A polyomino of 13 squares in the magnetic field B = 1.5

· ■ ■ ■ ■ ·
· ■ ■ ■ ■ ■
■ ■ ■ ■ · ·

These unit squares have the origin at the picture's lower left corner. Bound the lowest eigenvalue λ₁ of the continuum (−i∇ − A)², with curl A = B and hard walls.

Bounds, including that on |A|, are rounded outwards (lower ones down, upper ones up). Percentages come from the printed bounds.

The flux is 1.5×13/2π = 3.10 quanta. Take A = B(−0.8y + 1.2, 0.2x − 0.5).

hull corner | A/B | squared
(5, 3) | (−1.2, 0.5) | 1.69
(1, 3) | (−1.2, −0.3) | 1.53
(0, 1) | (0.4, −0.5) | 0.41
(0, 0) | (1.2, −0.5) | 1.69
(4, 0) | (1.2, 0.3) | 1.53
(6, 1) | (0.4, 0.7) | 0.65
(6, 2) | (−0.4, 0.7) | 0.65

So |A| ≤ 1.3B, and by the triangle inequality no √λₙ moves faster than 1.3 per unit of B. If the bound so carried for level n exceeds Ritz value n − 1, Lehmann–Goerisch restores tight lower bounds below n. Each step thus spends at least one level. At B = 0, where Lehmann–Goerisch starts the chain from Liu's bound on a higher level, 1.9268 ≤ λ₁ ≤ 1.9270. Each row carries one bound to the next field, checks it against the Ritz value below it, and encloses λ₁ there.

at the old B | new B | carried bound | Ritz | λ₁
λ₂₁ ≥ 27.45 | 0.16 | (√27.45 − 0.208)² ≥ 25.31 | λ₂₀ ≤ 25.14 | 1.931 to 1.932
λ₂₀ ≥ 24.91 | 0.18 | (√24.91 − 0.026)² ≥ 24.65 | λ₁₉ ≤ 24.48 | 1.932 to 1.933
λ₁₉ ≥ 24.27 | 0.25 | (√24.27 − 0.091)² ≥ 23.38 | λ₁₈ ≤ 23.24 | 1.937 to 1.938
λ₁₈ ≥ 23.01 | 0.36 | (√23.01 − 0.143)² ≥ 21.65 | λ₁₇ ≤ 21.51 | 1.947 to 1.949
λ₁₇ ≥ 21.39 | 0.4 | (√21.39 − 0.052)² ≥ 20.91 | λ₁₆ ≤ 20.77 | 1.952 to 1.954
λ₁₆ ≥ 20.65 | 0.53 | (√20.65 − 0.169)² ≥ 19.14 | λ₁₅ ≤ 19.04 | 1.972 to 1.973
λ₁₄ ≥ 18.70 | 0.6 | (√18.70 − 0.091)² ≥ 17.92 | λ₁₃ ≤ 17.82 | 1.985 to 1.986
λ₁₃ ≥ 17.75 | 0.74 | (√17.75 − 0.182)² ≥ 16.24 | λ₁₂ ≤ 16.16 | 2.015 to 2.016
λ₁₂ ≥ 16.10 | 0.82 | (√16.10 − 0.104)² ≥ 15.27 | λ₁₁ ≤ 15.12 | 2.035 to 2.036
λ₁₁ ≥ 15.08 | 0.99 | (√15.08 − 0.221)² ≥ 13.41 | λ₁₀ ≤ 13.30 | 2.084 to 2.086
λ₁₀ ≥ 13.23 | 1.01 | (√13.23 − 0.026)² ≥ 13.04 | λ₉ ≤ 12.94 | 2.091 to 2.092
λ₉ ≥ 12.89 | 1.12 | (√12.89 − 0.143)² ≥ 11.88 | λ₈ ≤ 11.78 | 2.128 to 2.129
λ₈ ≥ 11.74 | 1.22 | (√11.74 − 0.13)² ≥ 10.86 | λ₇ ≤ 10.78 | 2.165 to 2.166
λ₇ ≥ 10.68 | 1.3 | (√10.68 − 0.104)² ≥ 10.01 | λ₆ ≤ 9.910 | 2.197 to 2.198
λ₆ ≥ 9.834 | 1.5 | (√9.834 − 0.26)² ≥ 8.270 | λ₅ ≤ 7.775 | 2.28408 to 2.28419

After 15 steps with 1476 quintic functions (4.5 s), 2.28408 ≤ λ₁ ≤ 2.28419, a width of 0.031% of the magnetic shift, which is about 2.28419 − 1.9268 = 0.35739. Also 3.694 ≤ λ₂ ≤ 3.695 and 5.441 ≤ λ₃ ≤ 5.443. The Landau bound λ₁ ≥ B reaches 66% of λ₁, and the diamagnetic bound, which is the field-free 1.9268, reaches 84%. Uncertified, the field-free state has the position covariance C ≈ [0.452, 0.058; 0.058, 0.291], so its shift B² det C/tr C ≈ 0.388 in the best linear gauge is 1.09 times the true one.